Two electrons on a sphere around a magnetic monopole, between two solvable couplings

Two electrons on a sphere that is pierced evenly by four flux quanta have H = ½(π₁² + π₂²) + V, with V = 15/r along the chord r, for unit radius. For a radius of 15 bohr the energy is E/225 hartree. The π are kinetic momenta, every Landau level is kept, and there is no Zeeman term. E is the lowest level with total angular momentum 0, whose states are spatially symmetric.

Bounds are rounded outwards (lower ones down, upper ones up), and λ's fraction of the way between the solvable couplings is rounded down. Relative errors come from the printed numbers.

Write the state as f(r) times the free state in the lowest Landau level. On f, H = 2 + K + V, and means ⟨…⟩ have the weight r⁹ on [0, 2]. Here Krᵏ = ¼k(k + 10) rᵏ − k(k + 8) rᵏ⁻². With V = λ/r and ε = E − 2, f = Σcₖrᵏ needs k(k + 8)cₖ = λcₖ₋₁ + [¼(k − 2)(k + 8) − ε]cₖ₋₂, with c₀ = 1.

To end at degree 2 the series needs ε = 6, and then c₁ = (1/9)λ, c₂ = −3/10 + (1/180)λ² and c₃ = −(119/5940)λ + (1/5940)λ³. The largest zero of c₃, λ² = 119, λ ≈ 10.9087, gives the nodeless ground state f ≈ 1 + 1.212r + 0.3611r².

To end at degree 3 the series needs ε = 39/4, and then c₁ = (1/9)λ, c₂ = −39/80 + (1/180)λ², c₃ = −(911/23760)λ + (1/5940)λ³ and c₄ = 39/1024 − (703/570240)λ² + (1/285120)λ⁴. The largest zero of c₄, λ² = 703/4 + √20029, λ ≈ 17.8122, gives likewise f ≈ 1 + 1.979r + 1.275r² + 0.2685r³.

ε(λ) is concave, being a minimum of linear functions, and λ = 15 lies at least 0.59264 of the way from 10.9087 to 17.8122, so ε ≥ 6 + 0.59264 × 15/4 ≥ 8.2224. The two exact states, used as trial states, give the tangents 6 + 4.0913 × 0.54542 ≤ 8.2315 and 39/4 − 2.8122 × 0.54119 ≤ 8.2281, whose slopes are their means of 1/r.

At λ = 15 itself, take ε = 8.06, the best from a scan, and stop at degree 3, working with exact coefficients and rounding only for display:
f ≈ 1 + (5/3)r + 0.847r² + 0.11682r³
(K + V − 8.06)f ≈ 0.007453r² + 0.1974r³.
Both are positive, so Barta gives ε ≥ 8.06.
With 9.66 and degree 2:
f ≈ 1 + (5/3)r + 0.767r²
(K + V − 9.66)f ≈ −0.01167r − 2.807r².
Their signs differ everywhere, so the mean energy is lower and ε ≤ 9.66.

⟨Krᵏ⟩ = 0 and ⟨r⟩ = 20/11 give ⟨r²⟩ = 10/3, ⟨r³⟩ = 80/13, ⟨r⁴⟩ = 80/7, ⟨r⁵⟩ = 64/3 and ⟨r⁶⟩ = 40. So Barta's unrounded f has ⟨f²⟩ ≈ 58.195, mean 8.06 + 0.1659435 and variance 0.000342. The series ends at degree 4 with one change of sign at λ ≈ 12.60, where the second level is therefore at least 14, and it rises with λ, so Temple subtracts 0.000342/(14 − 8.2259435).

Against the estimate ε ≈ 8.22589644 from 14 powers:
method | ε | relative error
chord | ≥ 8.2224 | 0.043%
series of degree 3 | ≥ 8.06 | 2.0%
Temple | ≥ 8.225884 | 0.00015%
better tangent | ≤ 8.2281 | 0.027%
series of degree 2 | ≤ 9.66 | 17%
mean of Barta's f | ≤ 8.225944 | 0.00058%
Hence 10.225884 ≤ E ≤ 10.225944.